The second electron miniband of a nonpolar ZnO/MgZnO superlattice with three layers in 4 nm

At zero in-plane momentum, an electron's envelope u(z) has H = −(d/dz) p (d/dz) + V, with p = (38.1/m) meV nm² for a relative mass m. These model layers repeat without end:

layer | material | d (nm) | V (meV) | m
1 | Mg0.3Zn0.7O | 0.5 | 420 | 0.3
2 | ZnO | 3 | 0 | 0.24
3 | Mg0.1Zn0.9O | 0.5 | 140 | 0.26

Enclose miniband 2 for all Bloch vectors, in meV.

All bounds are rounded outwards (lower ones down, upper ones up). Widths, gaps and percentages come from the printed bounds.

A free (Neumann) cut lets u jump, so it can only lower the levels. A hard (Dirichlet) one forces u = 0, and can only raise them. Neither leaves any dependence on the Bloch vector. Cutting all three interfaces leaves boxes with levels V + p(jπ/d)², from j = 0 if free and j = 1 if hard. Here p ≈ 127.0, 158.8, 146.54 and pπ²/d² ≈ 5014, 174.1, 5785. Rounded outwards, the free levels start 0, 140, 174 and the hard ones 175, 697, 1567.

Each level is certified by a count. A layer's solution with end values u and w gives ⟨H − E⟩ = a(u² + w²) − 2buw, where q = √(|E − V|/p), a = pq cot qd and b = pq/sin qd (hyperbolic if E < V). Adding these forms gives an exact Schur complement, a cyclic matrix in which neighbouring interfaces couple by −b (the last by +b if u is antiperiodic). So the levels below E number Σ ⌊qd/π⌋, over layers with E > V, plus that matrix's negative pivots (Wittrick–Williams).

By Floquet theory the bottom of miniband 2 is the second antiperiodic level. At E = 212.2, with p and q unrounded in the later columns:

layer | E − V | q | qd | a | b
1 | −207.8 | 1.2791 | 0.640 | 287.724 | 237.476
2 | 212.2 | 1.1562 | 3.468 | 541.364 | −571.630
3 | 72.2 | 0.7019 | 0.351 | 280.944 | 299.181

From the interface before layer 1, the diagonal is 568.668, 829.088, 822.308 and the corner entry 299.181. These rounded entries have pivots 569, 730, 0.16, of the same signs as the exact ones, so the count is 1 + 0 = 1 and the bottom is above 212.2.

The top of miniband 2 is the second periodic level. At E = 388.1:

layer | E − V | q | qd | a | b
1 | −31.9 | 0.5012 | 0.251 | 259.295 | 251.361
2 | 388.1 | 1.5636 | 4.691 | 5.388 | −248.274
3 | 248.1 | 1.3012 | 0.651 | 250.511 | 314.821

From the interface before layer 1, the diagonal is 509.806, 264.683, 255.899 and the corner entry −314.821. These rounded entries have pivots 510, 141, −0.030, of the same signs as the exact ones, so the count is 1 + 1 = 2 and the top is below 388.1.

Bisecting on the same count gives the levels for each choice of cut:

cut at | bottom ≥ | top ≤ | excess over the last row's width | time
every interface | 140 | 697 | 217% | –
middle of layer 1 only | 212.0 | 390.7 | 1.6% | 24 ms on average
middle of layer 2 only | 98 | 395 | 69% | –
middle of layer 3 only | 210 | 420 | 19% | –
no cut | 212.26 | 388.09 | – | 18 ms

With no cut, the bottom is also at most 212.27 and the top at least 388.08, so the width lies in [175.81, 175.83]. Miniband 1 ends in [96.82, 96.83], so the gap below lies in [115.43, 115.45]. Miniband 3 starts in [515.41, 515.42], so the gap above lies in [127.32, 127.34].